Certified correlations of the spin-½ Heisenberg branched chain

Each cell n ∈ ℤ has spins aₙ, bₙ and cₙ of length ½ (ħ = 1), and

H = Σₙ [aₙ·cₙ + cₙ·aₙ₊₁ + aₙ·bₙ].

Bound the mean of O = bₙ·aₙ₊₁, averaged over n, in every ground state, and then other correlations.

Bounds, including those on probabilities, are rounded outwards (lower ones down, upper ones up). Widths and probabilities come from the printed bounds.

The spectrum of O runs from −0.75 to 0.25. A matrix-product state of bond dimension χ = 32 has energy at most U = −1.19947 per cell. A ground state of H is a trial state for H + tΣₙO, so if that operator's energy is at least L(t), then t⟨O⟩ ≥ L(t) − U.

For t = 0.5, that operator is the sum of the translates of

K = a₂·c₂ + c₁·a₂ + a₂·b₂ + 0.5 b₁·a₂.

The sectors of K begin at −1.125 for total spin ½, −(3 + 2√15)/8 ≈ −1.3432 for 3/2 and 0.875 for 5/2. So ⟨O⟩ ≥ (−1.344 + 1.19947)/0.5 ≥ −0.290.

For t = −0.25, take

K = 0.78 a₂·c₂ + 0.22 a₃·c₃ + 0.56 c₁·a₂ + 0.44 c₂·a₃ + 0.72 a₂·b₂ + 0.28 a₃·b₃ − 0.25 b₂·a₃.

The sectors of K begin at −1.146 for total spin ½, −1.191 for 3/2, −0.719 for 5/2 and 0.6875 for 7/2. So ⟨O⟩ ≤ (−1.191 + 1.19947)/(−0.25) ≤ −0.033.

Averaged over translations, any state's density matrix on the consecutive sites b₁, c₁, a₂, b₂, c₂, a₃, b₃, c₃, a₄, b₄, c₄ (written b₁…c₄) has equal marginals on its first and last eight spins. Minimizing the energy over all such matrices, at round values of t picked with hindsight from the optimization below, gives:

t | L(t) | ⟨O⟩
−0.2 | −1.1747 | ≤ −0.123
−0.1 | −1.1864 | ≤ −0.130
−0.05 | −1.1930 | ≤ −0.129
0.02 | −1.20315 | ≥ −0.184
0.05 | −1.2079 | ≥ −0.169
0.1 | −1.2161 | ≥ −0.167

With t optimized for each side (in places only coarsely), and shown rounded, the interval closes as follows. Each row rests on separate certificates, which are not printed. Widths are fractions of the operator's spectral range.

best cluster tried of each length, by L(0) | L(0) | best t found (lower, upper) | ⟨O⟩ | width | time
b₁…c₂ | −1.232 | 0.54, −0.57 | −0.279 to −0.044 | 24% | 0.04 s
a₁…c₂ | −1.230 | 0.518, −0.54 | −0.277 to −0.048 | 23% | 0.06 s
c₁…c₃ | −1.2090 | 0.295, −0.206 | −0.245 to −0.101 | 14% | 0.07 s
c₁…a₄ | −1.2044 | 0.204, −0.198 | −0.208 to −0.112 | 9.6% | 0.1 s
a₁…c₃ | −1.20311 | 0.184, −0.188 | −0.192 to −0.113 | 7.9% | 0.2 s
a₁…a₄ | −1.2006 | 0.10, −0.10 | −0.171 to −0.127 | 4.4% | 1 s
b₁…c₄ | −1.20015 | 0.10, −0.10 | −0.166 to −0.131 | 3.5% | 18 s

Without any U, b₁…c₄ allows −0.75 to 0.25; with U = −0.74999 (χ = 1), −0.581 to 0.245; with U = −1.189 (χ = 2), −0.217 to −0.080; with U = −1.19927 (χ = 4), −0.168 to −0.128 (valid, but not optimal).

The same method bounds other means. The last two columns, from the density matrix that gives L(0) and from the trial state, are uncertified.

operator | spectral range | proved on b₁…c₄ | width | at L(0) | trial state
aₙ·cₙ | 1 | −0.383 to −0.340 | 4.3% | −0.362 | −0.360
aₙ·bₙ | 1 | −0.495 to −0.458 | 3.7% | −0.477 | −0.479
bₙ·cₙ | 1 | 0.220 to 0.232 | 1.2% | 0.226 | 0.226
bₙ·aₙ₊₁ | 1 | −0.166 to −0.131 | 3.5% | −0.148 | −0.147
aₙ·aₙ₊₁ | 1 | 0.127 to 0.150 | 2.3% | 0.139 | 0.136
bₙ·bₙ₊₁ | 1 | 0.161 to 0.184 | 2.3% | 0.173 | 0.172
cₙ·cₙ₊₁ | 1 | 0.198 to 0.212 | 1.4% | 0.205 | 0.203
bₙ·cₙ₊₁ | 1 | 0.155 to 0.175 | 2.0% | 0.165 | 0.162
cₙ·aₙ₊₂ | 1 | −0.154 to −0.118 | 3.6% | −0.136 | −0.129

These averages over n have consequences. The spins aₙ and cₙ are entangled for at least some n, as −0.34 < −0.25, the limit for separable states, and form a singlet with mean probability 59.0 to 63.3%. The spins aₙ and bₙ are entangled for at least some n, as −0.458 < −0.25, and form a singlet with mean probability 70.8 to 74.5%.